Contact forces on a line: energy bounds for ABCD with masses 2 : 1 : 3 : 1

Particles on a continuous line, at zero total momentum, have H = Σpᵢ²/2mᵢ − Σgᵢⱼ δ(xᵢ − xⱼ), with ħ = 1, masses m_A = 2, m_B = 1, m_C = 3 and m_D = 1, and couplings g_AB = 4, g_AC = 2, g_AD = 1, g_BC = 0, g_BD = 2 and g_CD = −1. Bound the bottom E of the spectrum of ABCD, and test its stability.

Bounds given as decimals are rounded outwards (lower ones down, upper ones up), and decimal values of ε down. Percentages come from the printed numbers.

Pairs. If the kinetic energy is shared out as Σaᵢⱼpᵢⱼ², with pᵢⱼ conjugate to xᵢ − xⱼ, each attractive pair contributes at least −g²/4a. With μ the reduced mass, the naive a = 1/(6μ) drops the pairs' overall motion, and Hall and Post's a = (mᵢ + mⱼ)/(2μΣm) does not. Their optimized version also mixes spectators' momenta into each pᵢⱼ (particles are numbered alphabetically). Percentages are gaps to the best upper bound, relative to its size.
The attractive pairs AB, AC, AD and BD get a = (1/4, 5/36, 1/4, 1/3) and E ≥ −16 − 36/5 − 1 − 3 = −136/5 (185%), or a = (9/28, 25/84, 9/28, 2/7) and E ≥ −112/9 − 84/25 − 7/9 − 7/2 ≥ −20.083 (111%). With p₁₂ = (p₁ − p₂)/2 + (48/187)p₃ + (19/187)p₄, p₁₃ = (p₁ − p₃)/2 + (59/209)p₂ + (36/209)p₄, p₁₄ = (p₁ − p₄)/2 + (297/892)p₂ + (309/892)p₃ and p₂₄ = (p₂ − p₄)/2 + (259/968)p₁ + (213/968)p₃, the shares can be a = (0.69497, 0.36772, 0.27354, 0.55394), rounded down, and E ≥ −11.195 (17%).

Orderings. Cut space into the orderings of the particles, and split each contact's g into shares y and y′ for the two orderings that meet there. In one ordering, give the particles numbers u that step up by y from left to right. Completing the squares |∂ᵢΨ + 2mᵢuᵢΨ|², with Σmu shifted to 0, absorbs those shares and leaves the energy ε = −2[Σmu² − (Σmu)²/Σm], so E ≥ min ε. One choice is y = g/2. Another is Barta's, 2mᵢuᵢ = −∂ᵢ ln ψ for ψ = exp(−Σκᵢⱼ|xᵢ − xⱼ|) with κ = μg, and then ε is ψ's local energy. Mirror images are counted together.
Here κ = 8/3 (AB), 12/5 (AC), 2/3 (AD), 0 (BC), 1 (BD) and −3/4 (CD).
ordering | ε for y = g/2 | 2mu from ψ | its ε
ABCD | −75/7 | −86/15, 5/3, 63/20, 11/12 | −841/72
ABDC | −132/7 | −86/15, 5/3, 29/12, 33/20 | −12.981
ACBD | −40/7 | −86/15, 63/20, 5/3, 11/12 | −841/72
ACDB | −27/7 | −86/15, 63/20, −13/12, 11/3 | −1237/72
ADBC | −45/7 | −86/15, 5/12, 11/3, 33/20 | −15.481
ADCB | −3/7 | −86/15, 5/12, 33/20, 11/3 | −15.481
BACD | −97/7 | −11/3, −2/5, 63/20, 11/12 | −8.837
BADC | −55/7 | −11/3, −2/5, 29/12, 33/20 | −10.137
BCAD | −5 | −11/3, −33/20, 22/5, 11/12 | −12.437
BDAC | −75/7 | −11/3, 13/12, 14/15, 33/20 | −7.981
CABD | −216/7 | −33/20, −14/15, 5/3, 11/12 | −2.481
CBAD | −115/7 | −33/20, −11/3, 22/5, 11/12 | −12.437
Halving is limited by CABD, where u = (0, 1, 3, 4) and E ≥ −2[27 − 9²/7] = −216/7 (224%). Barta's choice is limited by ACDB, and gives E ≥ −1237/72 (80%).

Best shares. Maximizing min ε, with y + y′ ≥ g at each contact, is a convex problem, whose solution is rounded here. The last column compares its multipliers with the orderings' probabilities in the best one-term trial state, each rounded so that they add up to 1.
ordering | y | ε | probability
ABCD | 2.14, −0.37, −0.04 | −9.865 | 0.084 / 0.079
ABDC | 2, 0.35, −0.96 | −9.898 | 0.069 / 0.047
ACBD | 1.63, 0.37, 0.16 | −9.872 | 0.095 / 0.092
ACDB | 1.52, −0.95, 1.84 | −9.886 | 0.062 / 0.037
ADBC | 0.98, 1.65, −1.29 | −9.895 | 0.050 / 0.037
ADCB | 1.37, −0.05, 1.29 | −9.820 | 0.025 / 0.025
BACD | 1.86, 0.64, −0.1 | −9.858 | 0.113 / 0.115
BADC | 2, 0.99, −0.9 | −9.853 | 0.088 / 0.069
BCAD | 1.12, 1.36, −0.37 | −9.951 | 0.092 / 0.089
BDAC | 2.07, 0.01, 0.48 | −9.915 | 0.078 / 0.080
CABD | 0.37, 1.64, −0.07 | −9.871 | 0.122 / 0.198
CBAD | −1.12, 2.36, 0.02 | −9.874 | 0.122 / 0.132
So E ≥ −9.951, and with six decimals in y, E ≥ −9.881 (3.6%, 0.09 s).

Upper bounds. The state exp(−Σ c × gap between neighbours) is continuous if each rate c depends only on the two groups that the gap separates, and an ordering then has weight Π1/c, as does its mirror image.
Barta's ψ has c = 86/15 (A|BCD), 11/3 (B|ACD), 33/20 (C|ABD), 11/12 (D|ABC), 61/15 (AB|CD), 31/12 (AC|BD) and 319/60 (AD|BC), and the weighted mean of its unrounded ε gives E ≤ −8.608. Rates (5.4, 3.7, 2.5, 1.5, 4.2, 3.6, 5.4) give −9.352, and a sum of six such terms gives −9.538 (5.8 s).

Result. The same method bounds the fragments, whose energies are the break-up thresholds. For the whole cluster, −9.881 ≤ E ≤ −9.538. The thresholds obey E(ABC) ≥ −8.108, E(ABD) ≥ −7.827, E(CD) + E(AB) ≥ −5.334 and E(BD) + E(AC) ≥ −3.400, and the rest are no lower than the last, so ABCD is stable by at least 1.4.